A moment bootstrap for the spinless t–V model on the comb at n = 1/2

Spinless fermions move on an infinite one-dimensional lattice with sites A and B in each cell. Each cell's bonds, with the far end's cell offset in brackets, are of two types:
  α (backbone): A–A(1)
  β (teeth): A–B
Coordination numbers are 3 for A, and 1 for B.

  H = Σ_bonds [−t T_ij + V q_i q_j],

with T_ij = c†_i c_j + h.c. and q_i = n_i − ½. Here t = 1 and V = 1.5. There are n = 1/2 fermions per site, or 1 per cell, and e is the ground-state energy per site. Which families of operators raise the lower bound on e most?

Bounds on e are rounded outwards (lower ones down, upper ones up), and a tiny safety margin can shift even round values. Gaps and percentages come from the rounded bounds.

For any operators O_a, the matrix ⟨O_a† O_b⟩ is positive semidefinite. The expectation values (moments) of a ground state averaged over the symmetries of H, particle–hole included, obey this. So the least energy of all symmetric moments that do, and that have the given density, is a lower bound, which a sum of squares certifies. Sites are named by position, so B1 is site B of cell 1. The equations of motion
  [c(A1), H] = −[c(A0) + c(B1) + c(A2)] + 1.5 [q(A0) + q(B1) + q(A2)] c(A1),
  [c(B0), H] = −c(A0) + 1.5 q(A0) c(B0)
suggest which O to try.

Positive density matrices on single bonds, kept throughout, give e ≥ −1.375001. At that optimum the amplitudes g = ⟨c†_i c_j⟩ around site A have Σg² = 3 × 0.500² ≈ 0.750, above Pauli's limit ⟨n⟩(1 − ⟨n⟩) = 0.500 × 0.500 ≈ 0.250. Operators are taken from windows: those of radius 0 to 15, counted in bonds, around the sites A0 B0 A1 B1 A2 B2 A3 B3 hold 8, 10, 14, 18, …, 62 and 66 sites. Taking as O every c_i and c†_i in the largest window gives −0.983004. With windows of radius 0, 1, 2, 3, 5, 8, 12 and 15 this bound is −0.987373, −0.983381, −0.983044, −0.983009, −0.983004, −0.983004, −0.983004 and −0.983004.

Upper bounds come from trial states. Uncorrelated sites, filled at random, have energy 0. A Hartree–Fock state with about equal densities on equivalent sites gives e ≤ −0.771485. A matrix-product state of bond dimension 16 gives e ≤ −0.788431. A gap is the distance from a lower bound to −0.788431, relative to the energy 0.788431 gained over the uncorrelated sites.

Each round now tries every remaining family and keeps the best. One-site operators fill the window of radius 7, and the others that of radius 6, which has 29 bonds. Here a pair i, j is a bond; a triple i, j, k is any three connected sites; l is two bonds from i. Adjoints are included. The 6-site ρ is the density matrix of the sites A0 B0 A1 B1 A2 B2. A ground state also has ⟨[H, O]⟩ = 0, which is tried for number-conserving O of low degree whose equation needs no new moments. Trials above a size limit were skipped. Each entry is the rise of the rounded lower bound, in percent of the distance 0.194573 from −0.983004 to the upper bound, and 0 stands for anything under 0.05.
family | new moments at first | round 1 | round 2 | round 3 | round 4 | round 5
{n_i, c†_i c_j} | 127 | 86.3 | 2.0 | 0.3 | kept | kept
c_i c_j | 41 | 0 | 0 | 0 | 0 | 0
q_i c_j | 158 | 96.6 | kept | kept | kept | kept
q_i q_j | 41 | 0 | 0 | 0 | 0 | 0
c†_i c_j c_k | 495 | 0 | 2.4 | kept | kept | kept
q_i q_j c_k | 500 | 91.0 | 1.8 | not tried | not tried | not tried
c_i c_j c_k | 51 | 0 | 0 | 0 | 0 | 0
c†_i c_l | 157 | 0 | 0 | 0 | 0.1 | 0.1
c_i c_l | 82 | 0 | 0 | 0 | 0 | 0
q_i c_l | 285 | 0 | 2.1 | not tried | not tried | not tried
6-site ρ | 127 | 96.4 | 1.2 | 0.2 | 0.2 | kept
⟨[H, O]⟩ = 0 | 0 | no equations | 0 | 0 | 0 | 0
Once q_i c_j is in, the gain from c†_i c_j c_k grows from 0% to 2.4%. Once q_i c_j is in, the gain from q_i c_l grows from 0% to 2.1%. Most of what 6-site ρ offered in round 1 is also supplied by q_i c_j. Most of what q_i q_j c_k offered in round 1 is also supplied by q_i c_j.

In the ladder each row adds to those above it. The last columns are some uncertified means at one optimum. Sums and limits use their unrounded values.
added | moments | largest matrix | seconds for this solve alone | lower bound | gap | T_ij on α | q_i q_j on α | T_ij on β | q_i q_j on β | Σg² | Pauli's limit
bonds only | 4 | 2 | <0.1 | −1.375001 | 74% | 1.000 | −0.250 | 1.000 | −0.250 | 0.750 | 0.250
c_i | 52 | 66 | <0.1 | −0.983004 | 25% | 0.381 | −0.250 | 0.835 | −0.250 | 0.247 | 0.250
q_i c_j | 210 | 124 | 0.2 | −0.794965 | 0.83% | 0.313 | −0.082 | 0.839 | −0.210 | 0.225 | 0.250
c†_i c_j c_k | 924 | 250 | 4 | −0.790289 | 0.24% | 0.310 | −0.071 | 0.851 | −0.209 | 0.229 | 0.250
{n_i, c†_i c_j} | 1035 | 250 | 5 | −0.789627 | 0.15% | 0.313 | −0.066 | 0.857 | −0.207 | 0.232 | 0.250
6-site ρ | 1120 | 250 | 4 | −0.789203 | 0.098% | 0.312 | −0.065 | 0.859 | −0.207 | 0.233 | 0.250
c†_i c_l | 1340 | 250 | 7 | −0.788987 | 0.071% | 0.311 | −0.064 | 0.860 | −0.207 | 0.233 | 0.250

From the bound −0.788987 after round 5, leaving out c_i costs 0.002006; q_i c_j costs 0.001480; {n_i, c†_i c_j} costs 0.000984; c†_i c_j c_k costs 0.000594; 6-site ρ costs 0.000380; c†_i c_l costs 0.000216.

Result: −0.788987 ≤ e ≤ −0.788431, a gap of 0.071%. The best mean-field energy found, −0.771485, is too high by 0.016946 to 0.017502.